One electron on the bare nuclei of sulfuric acid

The 7 nuclei of H₂O₄S are fixed by this idealized Z-matrix, in bohr and degrees:
O1
S2 O1 2.72
O3 S2 2.72 O1 123.9
O4 S2 3.03 O1 108.4 O3 126
O5 S2 3.03 O1 106.4 O3 −126
H6 O4 1.85 S2 107.2 O1 −162
H7 O5 1.85 S2 107.2 O1 −27
One nonrelativistic electron in ℝ³ has H = −½Δ − Σ Zᵢ/rᵢ in atomic units. We enclose the deepest levels of this ion, H₂O₄S⁴⁹⁺.

Bounds are rounded outwards (lower ones down, upper ones up). Percentages come from the printed numbers.

Near a nucleus Z, the other 6 attract by Φ + U₁ + U₂ + …, where the multipole Uₗ has the angular mean square (Mₗrˡ)²/(2l+1), so M₁ is the field. Its 1s level should be near e = −Z²/2 − Φ. Distances are shown rounded, but all sums use them unrounded.
S2: Φ = 2×8/2.72 + 2×8/3.03 + 2×1/3.99 ≈ 11.664, so e ≈ −139.664. The fields, 1.1 from O1, 1.1 from O3, 0.87 from O4, 0.87 from O5 and 2 more, combine to M₁ = 0.165; M₂ = 0.246 and M₃ = 0.355.

Cutting space into disjoint balls and their exterior, with Neumann conditions, lowers every level. For a nucleus alone in a ball of radius d, the slopes of hydrogen's regular s and p solutions at Zd give floors, in units of Z²: S (d = 0.8) has its first two levels above −0.501×256 and −0.129×256; O (d = 0.6) has no level under −0.509×64; H (d = 0.5) has no level under −3.056. In S2's ball the others attract by at most Σ Z/(distance − 0.8) ≈ 2×8/1.92 + 2×8/2.23 + 2×1/3.19, which rounds up to 16.2. The exterior's potential is harmonic, so it is lowest on some ball's surface. For each ball, here are that attraction, the floors under its first two levels, and the floor under the potential on its surface.
ball | others | first | second | surface
O1, O3 | 13.9 | −46.5 | – | −27.3
S2 | 16.2 | −144.5 | −49.3 | −36.2
O4, O5 | 13.6 | −46.2 | – | −27.0
H6 (the worst H) | 15.8 | −18.9 | – | −17.8
So at most one level lies under ρ = −49.3, set by S2's second level, and the ground energy is at least −144.5, against −1250 for the united atom. The balls tried give no ρ a full hartree above the 1s levels of O, so those aren't enclosed.

With that count, Temple's lower bound lies about σ²/(−49.3 − e) under the energy of a trial function with variance σ². A plain 1s has σ² ≈ M₁²/Z² + 9M₂²/2Z⁴ + 45M₃²/Z⁶. The factor 1 + Σ Uₗ(1/(lZ²) + r/((l+1)Z)), over l ≤ L, cancels those multipoles and gains about 9M₁²/4Z⁴ + 15M₂²/2Z⁶ + 525M₃²/8Z⁸.
S2: σ² ≈ 0.165²/256 + 0.246²/14564 + 0.355²/372827 ≈ 0.00011, and with every remainder bounded it is at most 0.00012, costing 0.00012/90.4 = 1.3×10⁻⁶. Polarizing gains 9.3×10⁻⁷ + 2.7×10⁻⁸ + 1.9×10⁻⁹, and leaves σ² ≤ 4.5×10⁻⁶, 3.5×10⁻⁷, 1.4×10⁻⁹ for L = 1, 2, 3.

Temple's and Ritz's bounds take 70 ms of interval arithmetic. The table has the level's enclosure without polarization, its widths before rounding as L grows, and the best enclosure.
level | near | L=0 | widths at L=1, 2, 3 | best | width/Φ
1 | S2 | [−139.6641593, −139.6641580] | 5×10⁻⁸, 4×10⁻⁹, 3×10⁻¹¹ | [−139.664158977, −139.664158976] | 9×10⁻⁹%

To more digits S2's e is in [−139.6641581, −139.6641580], so level 1 lies between 8.76×10⁻⁷ and 9.77×10⁻⁷ below it. The balls' −144.5 was 3.5% too low.